Slicing a valley into transverse oscillators

A particle in two dimensions has H = −∇² + V with V = 2x⁴ − 2x³ + (2x² + 2)²(y − x)² (ħ²/2m = 1). E₀ is its lowest energy. Bound E₀ from below by solving for y at fixed x, and from above by a trial state.

Bounds are rounded outwards (lower ones down, upper ones up). Gaps and percentages come from the rounded numbers as printed.

At fixed x the y oscillator has energy at least 2x² + 2. So E₀ is at least the lowest level of a particle on the line, for which now V = 2x⁴ − 2x³ + 2x² + 2. For real W(x), integrating ‖ψ′ + Wψ‖² by parts gives H = A†A + U, with A = d/dx + W and U = V + W′ − W². As A†A ≥ 0, E₀ ≥ inf U, and a number lies under U if the difference can be written with no negative term.

With W = ax, U = 2x⁴ − 2x³ + (2 − a²)x² + a + 2, and inf U is largest near a = 1.30. For W = 3x/2,
  W′ = 3/2 and W² = 9x²/4
  U = 2x⁴ − 2x³ − x²/4 + 7/2
  U − 25/8 = 2x⁴ − 2x³ − x²/4 + 3/8 = 2(x² − x/2 − 1/4)² + (1/4)(x − 1)² ≥ 0
so E₀ ≥ 25/8 > 3.12.

With W = bx + a, U = 2x⁴ − 2x³ + (2 − b²)x² − 2abx − a² + b + 2, and inf U is largest near a = −0.168 and b = 1.61. For W = 5x/3 − 1/6,
  W′ = 5/3 and W² = 25x²/9 − 5x/9 + 1/36
  U = 2x⁴ − 2x³ − 7x²/9 + 5x/9 + 131/36
  U − 10/3 = 2x⁴ − 2x³ − 7x²/9 + 5x/9 + 11/36 = 2(x² − x/2 − 1/3)² + (1/18)(x − 1)² + 1/36 ≥ 0
so E₀ ≥ 10/3 > 3.33.

Upper bound, in the plane. Under ψ², let x and y − κx be independent Gaussians with variances α and β, and means x₀ and 0. The Gaussian has ⟨H⟩ = 1/(4α) + 1/(4β) + κ²/(4β) + 2x₀⁴ − 2x₀³ + 12x₀²α − 6x₀α + 6α² + β(4x₀⁴ + 24x₀²α + 8x₀² + 12α² + 8α + 4) + (1 − κ)²(4x₀⁶ + 60x₀⁴α + 8x₀⁴ + 180x₀²α² + 48x₀²α + 60α³ + 4x₀² + 24α² + 4α), and α = 1/6, β = 1/4, κ = 2/3 and x₀ = 1/12 give E₀ ≤ 3/2 + 1 + 4/9 + 997/10368 + 29809/20736 + 1291465/6718464 < 4.68.

So 3.33 ≤ E₀ ≤ 4.68, a gap of 28% of the zero-point energy (4.75). Numerically (uncertified) E₀ ≈ 4.542. On the same scale the lower bounds 3.12 and 3.33 miss it by 30% and 26%, and the upper by 2.9%. The problem on the line has its level near 3.737, so slicing causes 66% of the best lower bound's miss.